Delsarte–Yudin bounds for 14 particles on the sphere S⁴ with the double-Gaussian potential exp(−0.6r²) − 0.5 exp(−1.8r²)

N = 14 classical particles lie on the unit sphere in ℝ⁵, and r is the chord between two. The energy E sums exp(−0.6r²) − 0.5 exp(−1.8r²) over all 91 pairs, and E₀ is its minimum. Particles may coincide.

Bounds, including those on the energy's second difference in N, are rounded outwards (lower ones down, upper ones up). Gaps and the slack on the trial come from the printed bounds, and shares of the slack are rounded so that they add up.

Write exp(−0.6r²) − 0.5 exp(−1.8r²) as f(t), with t = x·y = 1 − r²/2. The zonal polynomials of S⁴ are P₁ = t, P₂ = (5t² − 1)/4, P₃ = (7t³ − 3t)/4, P₄ = (21t⁴ − 14t² + 1)/8, P₅ = (33t⁵ − 30t³ + 5t)/8, … By the addition theorem, each structure factor S_k = 1 + (1/7) Σ_pairs P_k(t) is a sum of squares. For h = Σ c_k P_k,
E = 98 c₀ − 7 h(1) + Σ_pairs (f − h) + 7 Σ_(k≥1) c_k S_k,
so E₀ ≥ 98 c₀ − 7 h(1) if h ≤ f and c₁, c₂, … ≥ 0. Numerically f = 0.305 + 0.285 P₁ + 0.0482 P₂ − 0.0539 P₃ − 0.0486 P₄ − 0.0239 P₅ − 0.00876 P₆ + … The negative P₃ term rules out h = f.

Linear programs find h, and interval arithmetic proves h ≤ f. The dual optimum (uncertified) gives a particle w partners at each contact point t, and its first negative S_k shows the least degree worth trying next.
degree | t (w) with w ≥ 0.01 | f(t) | lower bound | next S_k ≤ −0.002 (k ≤ 20) | seconds
1 | −0.337 (10.5), 1 (2.5) | 0.197, 0.5 | 23.2868 | – | 0.03

The best of 300 descents puts the particles on 5 sites, to within r = 0.02: 4 sites holding 3 and 1 site holding 2. Pairs of sites lie at t = −0.288 (×6), −0.185 (×4). Its S_k start 0.0034, 1.0, 4.6, 3.1, 1.8, 3.2. Its verified energy gives 23.2868 ≤ E₀ ≤ 23.3753. Random positions average 27.756, so the correlation energy (the amount that the upper bound saves) is 4.381. Relative to the correlation energy, the gap is 2.0% at degree 1.

A short certificate is exactly
h = 0.27329 + 0.2267 P₁,
with h ≤ f proved on 8 subintervals. It has h(1) = 0.49999 against f(1) = 0.5, so E₀ ≥ 23.2824. Its slack on the trial is 0.0929. From unrounded values, S₁ supplies 5.7% of that. The table shares out the rest, assigning the trial's pairs to the nearest local minimum of f − h.
t | P₁ | f | h | pairs | share of slack
−0.337 | −0.337 | 0.19695 | 0.19689 | 78 | 94.2%
1 | 1 | 0.50000 | 0.49999 | 13 | 0.1%

The same h gives E₀ ≥ 0.136645N² − 0.249995N for every N.
N | lower | trial's sites × occupancy | upper
12 | 16.676 | 6×2 | 16.817
13 | 19.843 | 1×3 + 5×2 | 20.029
14 | 23.2824 | 4×3 + 1×2 | 23.3753
15 | 26.9952 | 5×3 | 27.0819
16 | 30.981 | 1×4 + 4×3 | 31.113
With the best bounds for 14, this puts E₀(15) − 2E₀(14) + E₀(13) between 0.08 and 0.54.

Must particles come close? If all pairs have r ≥ r₀, h ≤ f is only needed there, and degree 20 gives E ≥ 23.3049 for r₀ = 0.05, E ≥ 23.3576 for r₀ = 0.1 and E ≥ 23.543 for r₀ = 0.2. The last exceeds the upper bound, so every ground state has a pair with r < 0.2.